Casimir inequalities for the spin-3/2 Heisenberg period-three chain

Each cell n ∈ ℤ has spins aₙ, bₙ and cₙ of length 3/2 (ħ = 1), and

H = Σₙ [−4 aₙ·bₙ + 2 bₙ·cₙ + 3 cₙ·aₙ₊₁].

Bound the ground-state energy per cell, e, in exact rationals by adding angular momenta.

Bounds and percentage ranges are rounded outwards (lower ends down, upper ends up). The gap and percentages come from the printed bounds.

Averaged over n, let x = ⟨aₙ·bₙ⟩, y = ⟨bₙ·cₙ⟩ and z = ⟨cₙ·aₙ₊₁⟩, so that e = −4x + 2y + 3z. A block here is two groups of spins, with one coupling inside each and one between them. The pairs in a group of total length A add up to [A(A + 1) − Σs(s + 1)]/2, and groups of lengths A ≥ B have a scalar product in [−B(A + 1), AB]. A block's lowest level is a linear inequality on the means, and a linear program combines these.

Single bonds give x ≤ 9/4, y ≥ −15/4 and z ≥ −15/4, so e ≥ −9 − 15/2 − 45/4 = −111/4 = −27.75.

Blocks of three spins:
- c₁·(b₁ + a₂) ≥ −3/2×(3 + 1), so y + z ≥ −6 (the last optimum had −15/2).
Then e = −4x + 2(y + z) + z ≥ −9 − 12 − 15/4 = −99/4 = −24.75. An optimal point is x = 9/4, y = −9/4, z = −15/4. Such blocks of four, five or six gain nothing in x, y and z alone.

All two-group blocks of up to six among seven consecutive spins (ordered a₁, b₁, c₁, a₂, …), with 18 unknowns, stay at −99/4.

From above, take products of blocks in which two groups at full length are coupled to their least total spin. The projection theorem gives the moments, and a bond between blocks has their product. Periods of 1, 2 and 3 cells were searched.
- Single spins, repeated every cell: point a₁, b₁ up and c₁ down. Then x = 9/4, y = −9/4 and z = −9/4, so e ≤ −81/4 = −20.25.
- Pairs: nothing lower was found.
- Up to five spins, repeated every three cells: couple a₁ + b₁ + a₂ (spin 9/2) with c₁ to total spin 3, pointing up, so that, for example, ⟨a₁·c₁⟩ = −11/4, ⟨aᶻ₁⟩ = 11/8 and ⟨cᶻ₁⟩ = −9/8; likewise b₂ + a₃ + b₃ with c₂, pointing up; point c₃ down. Then x = (2×9/4 + 121/64)/3 = 409/192, y = (−2×11/4 − 33/16)/3 = −121/48 and z = (−2×11/4 − 33/16)/3 = −121/48, so e ≤ −169/8 = −21.125.

Numerically, locally translation-invariant density matrices on 6 spins certify e ≥ −22.945 (0.8 s for the best cluster tried), and a matrix-product state of bond dimension 32 certifies e ≤ −22.830 (0.8 s). The gap between the rational bounds −99/4 and −169/8 is 3.63, about 16% of |e| ≈ 22.830. By the numerical bounds, the rational lower bound's own error is 49 to 53% of that gap.

The matrix-product state has x = 2.1265, y = −2.6814 and z = −2.9872 (uncertified). Its excess over −99/4 is the sum of each inequality's slack times its multiplier:

inequality | slack | multiplier | product
x ≤ 9/4 | 0.1235 | 4 | 0.4940
y + z ≥ −6 | 0.3314 | 2 | 0.6628
z ≥ −15/4 | 0.7628 | 1 | 0.7628

These products, from the rounded means, add up to 1.9196.

With coupling J on the z bonds, e = −4x + 2y + Jz. The inequalities above give:

J | optimal x, y, z | e ≥
0 to 2 | 9/4, −15/4, −9/4 | −33/2 − (9/4)J
2 to 16 | 9/4, −9/4, −15/4 | −27/2 − (15/4)J